Rotating before bounding: the XYZ model on a triangle

Each site has a spin ½ with Pauli matrices X, Y, Z, and a string is a product of these. Enclose the lowest eigenvalue E₀ of
  (a) H = X₁X₂ + 4X₁X₃ + 4X₂X₃ + 2Y₁Y₂ + 3Y₁Y₃ + 3Y₂Y₃ + 4Z₁Z₂ + 3Z₁Z₃ + 3Z₂Z₃
  (b) H = −X₁X₂ − X₁X₃ − X₂X₃ − 3Y₁Y₂ − 3Y₁Y₃ − 3Y₂Y₃ + 2Z₁Z₂ + 2Z₁Z₃ + 2Z₂Z₃

Bounds, including intermediate ones, are rounded outwards (lower ones down, upper ones up). Percentages come from the rounded numbers as printed.

(a) A sum Σ aP of mutually anticommuting strings squares to Σ a², so it is at least −√(Σ a²). Splitting the terms into such groups,
  X₁X₂ + 3Z₁Z₃ + 3Y₂Y₃ ≥ −√(1 + 9 + 9) = −√19
  4Z₁Z₂ + 4X₂X₃ + 3Y₁Y₃ ≥ −√(16 + 16 + 9) = −√41
  2Y₁Y₂ + 4X₁X₃ + 3Z₂Z₃ ≥ −√(4 + 16 + 9) = −√29
and E₀ ≥ −√19 − √29 − √41 ≥ −16.1472.

A unitary U = exp(iθG/2) keeps the spectrum but changes this bound, so G and θ can be chosen to improve it. A string P that anticommutes with G becomes U†PU = cP + i·sPG, where c = cos θ and s = sin θ. G = Y₁Z₂X₃ with c = 0.6, s = 0.8 sends
  4X₁X₃ → 2.4X₁X₃ − 3.2Z₁Z₂, 4X₂X₃ → 2.4X₂X₃ + 3.2Y₁Y₂, 2Y₁Y₂ → 1.2Y₁Y₂ − 1.6X₂X₃, 3Y₁Y₃ → 1.8Y₁Y₃ + 2.4Z₂Z₃, 4Z₁Z₂ → 2.4Z₁Z₂ + 3.2X₁X₃, 3Z₂Z₃ → 1.8Z₂Z₃ − 2.4Y₁Y₃
and gives H′ = X₁X₂ + 5.6X₁X₃ − 0.8Z₁Z₂ + 0.8X₂X₃ + 4.4Y₁Y₂ − 0.6Y₁Y₃ + 4.2Z₂Z₃ + 3Y₂Y₃ + 3Z₁Z₃.
G = X₁Y₂Z₃ with c = 0.6, s = 0.8 sends
  X₁X₂ → 0.6X₁X₂ − 0.8Z₂Z₃, 5.6X₁X₃ → 3.36X₁X₃ + 4.48Y₂Y₃, 4.4Y₁Y₂ → 2.64Y₁Y₂ + 3.52Z₁Z₃, 4.2Z₂Z₃ → 2.52Z₂Z₃ + 3.36X₁X₂, 3Y₂Y₃ → 1.8Y₂Y₃ − 2.4X₁X₃, 3Z₁Z₃ → 1.8Z₁Z₃ − 2.4Y₁Y₂
and gives H″ = 3.96X₁X₂ + 1.72Z₂Z₃ + 0.96X₁X₃ + 6.28Y₂Y₃ − 0.8Z₁Z₂ + 0.8X₂X₃ + 0.24Y₁Y₂ + 5.32Z₁Z₃ − 0.6Y₁Y₃.
G = X₁Y₂Z₃ with c = 0.96, s = 0.28 sends
  3.96X₁X₂ → 3.8016X₁X₂ − 1.1088Z₂Z₃, 1.72Z₂Z₃ → 1.6512Z₂Z₃ + 0.4816X₁X₂, 0.96X₁X₃ → 0.9216X₁X₃ + 0.2688Y₂Y₃, 6.28Y₂Y₃ → 6.0288Y₂Y₃ − 1.7584X₁X₃, 0.24Y₁Y₂ → 0.2304Y₁Y₂ + 0.0672Z₁Z₃, 5.32Z₁Z₃ → 5.1072Z₁Z₃ − 1.4896Y₁Y₂
and gives H‴ = 4.2832X₁X₂ + 0.5424Z₂Z₃ − 0.8368X₁X₃ + 6.2976Y₂Y₃ − 0.8Z₁Z₂ + 0.8X₂X₃ − 1.2592Y₁Y₂ + 5.1744Z₁Z₃ − 0.6Y₁Y₃.

Grouping again,
  4.2832X₁X₂ + 5.1744Z₁Z₃ + 6.2976Y₂Y₃ ≥ −9.208
  −0.8Z₁Z₂ + 0.8X₂X₃ − 0.6Y₁Y₃ ≥ −1.281
  −1.2592Y₁Y₂ − 0.8368X₁X₃ + 0.5424Z₂Z₃ ≥ −1.607
so E₀ ≥ −12.096.

For an upper bound, use the original H and take the state (unnormalized, with Z = 1 on ↑):
  |↑↑↑⟩ + |↑↑↓⟩ − |↑↓↑⟩ − 5|↑↓↓⟩ − |↓↑↑⟩ − 5|↓↑↓⟩ + 7|↓↓↑⟩ on sites 1, 2 and 3, with ⟨X₁X₂⟩ = 66/103, ⟨X₁X₃⟩ = ⟨X₂X₃⟩ = −82/103, ⟨Y₁Y₂⟩ = 38/103, ⟨Y₁Y₃⟩ = ⟨Y₂Y₃⟩ = −62/103, ⟨Z₁Z₂⟩ = −1/103, ⟨Z₁Z₃⟩ = ⟨Z₂Z₃⟩ = −49/103
This gives ⟨H⟩ = 66/103 + 4·(−82/103) + 4·(−82/103) + 2·(38/103) + 3·(−62/103) + 3·(−62/103) + 4·(−1/103) + 3·(−49/103) + 3·(−49/103) = −1184/103 ≤ −11.4951.

Hence −12.096 ≤ E₀ ≤ −11.4951, a gap of 5.2% of the trial energy's depth below the spectrum's mean (at 0). Numerically (uncertified) E₀ ≈ −11.5461, so the lower bound has 92% of the slack.

(b) Grouping the terms,
  −X₁X₂ + 2Z₁Z₃ − 3Y₂Y₃ ≥ −√(1 + 4 + 9) = −√14
  2Z₁Z₂ − X₂X₃ − 3Y₁Y₃ ≥ −√(4 + 1 + 9) = −√14
  −3Y₁Y₂ − X₁X₃ + 2Z₂Z₃ ≥ −√(9 + 1 + 4) = −√14
and E₀ ≥ −3√14 ≥ −11.2250.

G = Y₁Z₂X₃ with c = 0.6, s = 0.8 sends
  −X₁X₃ → −0.6X₁X₃ + 0.8Z₁Z₂, −X₂X₃ → −0.6X₂X₃ − 0.8Y₁Y₂, −3Y₁Y₂ → −1.8Y₁Y₂ + 2.4X₂X₃, −3Y₁Y₃ → −1.8Y₁Y₃ − 2.4Z₂Z₃, 2Z₁Z₂ → 1.2Z₁Z₂ + 1.6X₁X₃, 2Z₂Z₃ → 1.2Z₂Z₃ − 1.6Y₁Y₃
and gives H′ = −X₁X₂ + X₁X₃ + 2Z₁Z₂ + 1.8X₂X₃ − 2.6Y₁Y₂ − 3.4Y₁Y₃ − 1.2Z₂Z₃ − 3Y₂Y₃ + 2Z₁Z₃.
G = X₁Y₂Z₃ with c = 0.6, s = 0.8 sends
  −X₁X₂ → −0.6X₁X₂ + 0.8Z₂Z₃, X₁X₃ → 0.6X₁X₃ + 0.8Y₂Y₃, −2.6Y₁Y₂ → −1.56Y₁Y₂ − 2.08Z₁Z₃, −1.2Z₂Z₃ → −0.72Z₂Z₃ − 0.96X₁X₂, −3Y₂Y₃ → −1.8Y₂Y₃ + 2.4X₁X₃, 2Z₁Z₃ → 1.2Z₁Z₃ − 1.6Y₁Y₂
and gives H″ = −1.56X₁X₂ + 0.08Z₂Z₃ + 3X₁X₃ − Y₂Y₃ + 2Z₁Z₂ + 1.8X₂X₃ − 3.16Y₁Y₂ − 0.88Z₁Z₃ − 3.4Y₁Y₃.

Grouping again,
  −1.56X₁X₂ − 0.88Z₁Z₃ − Y₂Y₃ ≥ −2.052
  2Z₁Z₂ + 1.8X₂X₃ − 3.4Y₁Y₃ ≥ −4.336
  −3.16Y₁Y₂ + 3X₁X₃ + 0.08Z₂Z₃ ≥ −4.358
so E₀ ≥ −10.746.

For an upper bound, use the original H and take the state:
  |↑↑↑⟩ − 3|↑↓↓⟩ − 3|↓↑↓⟩ − 3|↓↓↑⟩ on sites 1, 2 and 3, with ⟨X₁X₂⟩ = ⟨X₁X₃⟩ = ⟨X₂X₃⟩ = 3/7, ⟨Y₁Y₂⟩ = ⟨Y₁Y₃⟩ = ⟨Y₂Y₃⟩ = 6/7, ⟨Z₁Z₂⟩ = ⟨Z₁Z₃⟩ = ⟨Z₂Z₃⟩ = −2/7
This gives ⟨H⟩ = −3/7 − 3/7 − 3/7 − 3·(6/7) − 3·(6/7) − 3·(6/7) + 2·(−2/7) + 2·(−2/7) + 2·(−2/7) = −75/7 ≤ −10.7142.

Hence −10.746 ≤ E₀ ≤ −10.7142, a gap of 0.30% of the trial energy's depth below the spectrum's mean (at 0). Numerically E₀ ≈ −10.7178, so the lower bound has 89% of the slack.